Inner projections for two particles on a sphere around a magnetic monopole, with softened dipolar repulsion

Two charged particles on a sphere that is pierced evenly by three flux quanta have H = ½(π₁² + π₂²) + V, with V = 30/(1 + r³) along the chord r, for unit radius. The π are kinetic momenta, every Landau level is kept, and there is no Zeeman term. E is the second level with total angular momentum 0, whose states are spatially antisymmetric.

Bounds are rounded outwards (lower ones down, upper ones up). Gaps come from the printed numbers.

Write the state as f(r) times the free state in the lowest Landau level. On f, H = 3/2 + K + V, and means ⟨…⟩ have the weight r⁷ on [0, 2]. Here Krᵏ = ¼k(k + 8) rᵏ − k(k + 6) rᵏ⁻², so Kr² = −16 + 5r² and Kr³ = −27r + (33/4)r³. Its levels are 0, 5, 12, 21, … ⟨Krᵏ⟩ = 0 and ⟨r⟩ = 16/9 give ⟨r²⟩ = 16/5, ⟨r³⟩ = 64/11, ⟨r⁴⟩ = 32/3, ⟨r⁵⟩ = 256/13, ⟨r⁶⟩ = 256/7, ⟨r⁷⟩ = 1024/15, ⟨r⁸⟩ = 128 and ⟨r⁹⟩ = 4096/17.

Schwarz's inequality gives V ≥ |g⟩⟨g|/⟨g²/V⟩ for any g. Choosing g = (K − ε)f makes this weaker repulsion solvable: it lifts as many of K's levels above ε as the quadratic form G = ⟨fg⟩ + ⟨g²/V⟩ has negative directions. Try f = 1 − (5/16)r², with Kf = 5 − (25/16)r² and 1/V = (1 + r³)/30:
⟨f²⟩ = ⟨1 − (5/8)r² + (25/256)r⁴⟩ = 1 − 2 + 25/24 = 1/24
⟨(1 + r³)f²⟩ = ⟨1 − (5/8)r² + r³ + (25/256)r⁴ − (5/8)r⁵ + (25/256)r⁷⟩ = 751/3432.
So G = (751/102960)(ε − 5)² − (1/24)(ε − 5), negative from 5.000 to 10.712. Hence E − 3/2 ≥ 10.712.

At ε = 11.549, one of two levels must be lifted:
f = 1 + 46.86r² − 25.52r³
g = −761.309 + 689.04r − 306.88614r² + 84.19048r³
⟨fg⟩ ≈ −910.0472
⟨g²/V⟩ ≈ 909.9704.
G ≈ −0.0768 < 0, so E − 3/2 ≥ 11.549. Bazley's projection on 2, 3, 4, 8 and 16 of K's eigenfunctions gives 11.508, 11.5697, 11.57290, 11.573729415 and 11.573729431.

Building f from the first n of 1, r², r³, …, with Rayleigh–Ritz in the same, encloses E − 3/2. Gaps are relative to V's shift of this level, about 6.57.
n | lower | upper | gap | time
3 | 11.549 | 11.600 | 0.78% | 20 ms
4 | 11.57362 | 11.57377 | 0.0023% | 20 ms
6 | 11.5737264 | 11.5737302 | 5.8×10⁻⁵% | 20 ms
8 | 11.573729420 | 11.573729434 | 2.1×10⁻⁷% | 30 ms
So, with Bazley's lower bound, 13.073729431 ≤ E ≤ 13.073729434.